Partition function of an Ising ferromagnet on a random graph

Spins σ = ±1 on sites a to m have H = −ΣJσσ′ over 25 bonds.
J = 1: ab, ai, bg, cf, ch, ci, ck, cl, di, dj, ei, fi, gm
J = 2: af, bf, bm, ce, cg, cm, df, fj
J = 3: dl, eh, ik, kl
Bound ln Z at kT = 6.

Bounds are rounded outwards (lower ones down, upper ones up), and the gaps between them come from the printed numbers.

As a trial state, keep only the tree af, bf, bm, ce, cg, cm, df, dl, eh, fj, ik, kl. Correlations multiply along it, with t₁ = tanh(1/6) = 0.1651, t₂ = tanh(1/3) = 0.3215 and t₃ = tanh(1/2) = 0.4621, so the other bonds' J⟨σσ⟩ are: ab via f, t₂²; ai via fdlk, t₂²t₃³; bg via mc, t₂³; cf via mb, t₂³; ch via e, t₂t₃; ci via mbfdlk, t₂⁴t₃³; ck via mbfdl, t₂⁴t₃²; cl via mbfd, t₂⁴t₃; di via lk, t₃³; dj via f, t₂²; ei via cmbfdlk, t₂⁵t₃³; fi via dlk, t₂t₃³; gm via c, t₂². Gibbs–Bogoliubov adds (3t₂² + t₂t₃ + 2t₂³ + t₃³ + t₂t₃³ + t₂⁴t₃ + t₂²t₃³ + t₂⁴t₃² + t₂⁴t₃³ + t₂⁵t₃³)/T to 13 ln 2 + 8 ln cosh(1/3) + 4 ln cosh(1/2), so ln Z ≥ 10.040. Retuning the tree's correlations gives 10.069, with cm moving most, to 0.43.

If a random tree contains each bond with probability ρ, then H is the mean of tree models with couplings J/ρ, and convexity bounds ln Z from above. With the three trees
ai, bg, bm, ce, cf, ck, cl, cm, di, dj, eh, fi
ab, bf, cg, ch, ci, df, dl, ei, fj, gm, ik, kl
af, bf, bm, ce, cg, cm, df, dl, eh, fj, ik, kl
equally likely, ln Z ≤ 13 ln 2 + 9 ln cosh(1/2) + (1/3) ln cosh(1) + (8/3) ln cosh(3/4) ≤ 10.926. Weighting all spanning trees by Π|J| makes ρ = |J| times the effective resistance: it runs from about 0.25 on ci to about 0.80 on eh. The unrounded values give 10.915.

Any n sites can hold Σρ ≤ n − 1, and within that limit the best ρ evens out |J|/ρ. Taking the densest part each time, and then contracting it, gives the bonds among a, b, c, d, e, f, g, h, i, k, l, m, with Σ|J| = 38 for eleven tree bonds; then dj, fj, with Σ|J| = 3 for one tree bond. So ln Z ≤ 13 ln 2 + 11 ln cosh(19/33) + ln cosh(1/2) ≤ 10.862, whatever the signs.

Splitting Z by the relative signs of some spins merges them into one, which feels the sum of their fields. Each line bounds one branch's ln Z with its own best ρ, after any constant ΣJσσ′/T among the merged spins.
i = l: field a + 2c + 4d + e + f + 6k; 12 ln 2 + ln cosh(1) + ln cosh(2/3) + 8 ln cosh(7/12) + ln cosh(1/2) ≤ 10.370
i = −l: field a − 2d + e + f; 12 ln 2 + 10 ln cosh(1/2) + ln cosh(1/6) ≤ 9.533
i = l = f: field 3a + 2b + 3c + 6d + e + 2j + 6k; 1/6 + 11 ln 2 + 2 ln cosh(1) + ln cosh(2/3) + 6 ln cosh(7/12) + ln cosh(1/2) ≤ 9.9542
i = l = −f: field −a − 2b + c + 2d + e − 2j + 6k; −1/6 + 11 ln 2 + ln cosh(1) + 6 ln cosh(19/36) + 2 ln cosh(5/12) + ln cosh(1/3) ≤ 8.9147
i = −l = f: field 3a + 2b + c + e + 2j; 1/6 + 11 ln 2 + 7 ln cosh(11/21) + ln cosh(1/3) + 2 ln cosh(1/6) ≤ 8.7929
i = −l = −f: field −a − 2b − c − 4d + e − 2j; −1/6 + 11 ln 2 + ln cosh(2/3) + 7 ln cosh(1/2) + ln cosh(1/3) + ln cosh(1/6) ≤ 8.5747
The table sums Z over these branches and those of further splits, giving each its own retuned tree for the lower bound. The spins are picked greedily for the upper bound, in an untimed search. Gaps are relative to ln Z − 13 ln 2, which by enumeration is 1.330.
spins merged | ln Z ≥ | ln Z ≤ | gap | time
il | 10.178 | 10.730 | 42% | 0.1 s
ilf | 10.238 | 10.606 | 28% | 0.2 s
ilfm | 10.293 | 10.522 | 17% | 0.3 s
ilfmc | 10.314 | 10.433 | 8.9% | 0.6 s
ilfmcb | 10.327 | 10.390 | 4.7% | 0.9 s
ilfmcbe | 10.335 | 10.362 | 2.0% | 1 s
ilfmcbed | 10.341 | 10.342 | 0.075% | 0.3 s

Of eleven rings of 3 bonds, none is frustrated; of 16 rings of 4 bonds, none is frustrated. Enumeration gives the levels −41 (×2), −35 (×2), −33 (×8), −31 (×2), … and ln Z = 10.341. Bethe's choice ρ = 1 gives 10.108, which the bounds already show to be too low. At other temperatures, without branching, ln Z is bounded as follows.
T | tree ≥ | exact | reweighted ≤
24 | 9.07 | 9.08 | 9.14
12 | 9.25 | 9.31 | 9.50
3 | 14.86 | 14.96 | 15.54
3/2 | 28.06 | 28.07 | 28.16